Heat-bath dynamics of an Ising chain with a three-spin coupling

Each site of an infinite chain has a spin + or −. A configuration's weight has a factor 2 for each triple of consecutive spins whose product is + and 1/2 for each pair of equal neighbours. At rate 1 each site is redrawn given all the others. Bound the generator's gap Δ in equilibrium.

All bounds are rounded outwards (lower ones down, upper ones up). The percentage width comes from the printed bounds.

Minus the generator is H = Σhᵢ, with projectors hᵢ = 1 − (conditional average over site i). In each context, with a dot for that site, the odds of +:− are
2:1 in ++·++ ++·−− +−·−+ −−·++
1:2 in ++·+− ++·−+ +−·++ −+·++ −+·−− −−·+−
1:8 in +−·+− −+·+− −+·−+
8:1 in +−·−− −−·−+
32:1 in −−·−−

Path coupling gives Δ ≥ κ if a one-site difference between two copies always heals faster, by κ, than it spreads. It spreads to a neighbour at the difference of that neighbour's two flip rates. The worst contexts, one for each net rate:
context | healing rate | spreading rates at offsets −2,−1,1,2 | net
+−−−·−−+− | 1 | 2/9, 7/11, 7/9, 2/9 | −85/99
++−−·−−−+ | 1 | 1/3, 7/9, 7/11, 2/9 | −32/33
−+−−·−−+− | 1 | 2/9, 7/9, 7/9, 2/9 | −1
++−−·−−+− | 1 | 1/3, 7/9, 7/9, 2/9 | −10/9
++−−·−−++ | 1 | 1/3, 7/9, 7/9, 1/3 | −11/9
So it fails.

H² is H plus anticommutators, and only nearby ones can be negative. They obey {hᵢ,hⱼ} ≥ −c(hᵢ + hⱼ), with c the largest canonical correlation below 1 between the two sites, given the rest. The leading cases at each distance, one for each nonzero value:
context | joint weights | c²
++··++ | [[2,1], [1,2]] | 3²/(3·3·3·3) = 1/9
++··+− | [[2,4], [1,8]] | 12²/(6·9·3·12) = 2/27
+−··−+ | [[1,8], [8,1]] | 63²/(9·9·9·9) = 49/81
+−··−− | [[4,8], [32,1]] | 252²/(12·33·36·9) = 49/99
−+··+− | [[1,2], [2,16]] | 12²/(3·18·3·18) = 4/81
−−··−− | [[16,32], [32,1]] | 1008²/(48·33·48·33) = 49/121
++·+·++ | [[2,1], [1,2]] | 3²/(3·3·3·3) = 1/9
++·+·+− | [[2,4], [1,8]] | 12²/(6·9·3·12) = 2/27
++·−·−− | [[16,2], [32,1]] | 48²/(18·33·48·3) = 8/297
+−·+·+− | [[1,2], [2,16]] | 12²/(3·18·3·18) = 4/81
+−·−·−− | [[64,8], [32,1]] | 192²/(72·33·96·9) = 16/891
−−·−·−− | [[256,32], [32,1]] | 768²/(288·33·288·33) = 64/9801
So c ≤ 7/9 and 1/3 at distances 1 and 2: H² ≥ (1 − 2Σc)H has coefficient −11/9 and fails.

The transfer matrix on ++, +−, −+, −− is [[2,2,0,0], [0,0,2,2], [1,4,0,0], [0,0,4,1]]/2. From 4x⁴ − 6x³ − 6x² − 6x + 9 = 0 its top eigenvalue is 2.262, with left vector (1, 2.674, 2.524, 1.517) and right (1, 1.262, 1.337, 1.517). Unrounded, these give P(+++) = 0.044, P(++−) = 0.056, P(+−+) = 0.157, P(+−−) = 0.178, P(−++) = 0.056, P(−+−) = 0.280, P(−−+) = 0.178, P(−−−) = 0.051.

Upper bounds. A test function Σₓe^(ikx)uₓ gives Δ ≤ f/S, its Dirichlet form over its variance, per site. Below, [w] is 1 where the string w occurs and 0 elsewhere. For u = [+−−+] at k = 2π/3, f sums probability × rate × |change|² over one direction of each move that contributes: ++(−→+)−+ 0.0230 × 1/3 × 1; ++(−→+)−−+ 0.00508 × 2/3 × 1; −+(−→+)−+ 0.116 × 1/9 × 1; −+(−→+)−−+ 0.0256 × 1/3 × 1; +−(−→+)++ 0.0230 × 1/3 × 1; +−(−→+)+− 0.116 × 1/9 × 1; +−(−→+)−−+ 0.00679 × 8/9 × 1; +−−(−→+)++ 0.00508 × 2/3 × 1; +−−(−→+)+− 0.0256 × 1/3 × 1; +−−(−→+)−+ 0.00679 × 8/9 × 1; +−−(−→+)−−+ 0.00150 × 32/33 × 4; +−−(−→+)−−− 0.000426 × 32/33 × 1; −−−(−→+)−−+ 0.000426 × 32/33 × 1. S is the Fourier sum of the covariances at all distances, and both come from unrounded values. The best few distinct bounds from each length of string, with k the best multiple of π/2 or π/3 for each u:
u | mean | covariance at distance 0, 1, … | k | S | f | Δ ≤
spin | −0.130 | 0.983, −0.360, 0.0473 | 2π/3 | 1.511 | 0.5586 | 0.370
[+−] | 0.336 | 0.223, −0.113, 0.0185 | 2π/3 | 0.3630 | 0.1755 | 0.484
[−−] | 0.229 | 0.177, −0.00185, −0.0413 | 2π/3 | 0.298 | 0.110 | 0.370
[+−−] | 0.178 | 0.147, −0.0319, −0.0319 | 2π/3 | 0.2898 | 0.1332 | 0.460
[−+−] | 0.280 | 0.202, −0.0785, 0.0310 | 2π/3 | 0.29293 | 0.11276 | 0.385
[+−−+] | 0.139 | 0.120, −0.0193, −0.0193, 0.0287 | 2π/3 | 0.234 | 0.0837 | 0.358
Optimizing u on 3, 4, 5, 7, 9 sites (4, 8, 16, 64, 256 parameters, 0.6 s) gives Δ ≤ 0.2502, 0.2456, 0.2451, 0.2449, 0.2449 at k = 3π/4, 35π/48, 35π/48, 35π/48, 35π/48.

Lower bounds. Let εₘ be the least nonzero level of m consecutive terms with the worst fixed boundary. Terms more than 2 apart commute, so their products are ≥ 0, and ‖h‖ ≤ 1. Squaring the block and adding its translates, as Knabe did, then gives Δ ≥ (mεₘ − 2²)/(m − 2), which no length below makes positive. A semidefinite program also finds a γ for which H² − γH splits into positive m-term pieces and positive distant products, so Δ ≥ γ.
m | largest matrix | εₘ ≥ | that boundary | unknowns in the program | γ | seconds
3 | 8 | 0.2353 | +−…−+ | 96 | 0.209 | 0.06
4 | 16 | 0.2511 | +−…+− | 448 | 0.234 | 0.2
5 | 32 | 0.2384 | +−…−+ | 1920 | 0.2413 | 3
6 | 64 | 0.2309 | +−…−+ | – | not run | 0.06
7 | 128 | 0.2397 | +−…−+ | – | not run | 0.1
8 | 256 | 0.2434 | +−…−− | – | not run | 0.6

So 0.2413 ≤ Δ ≤ 0.2449, a width of 1.5% of the upper bound.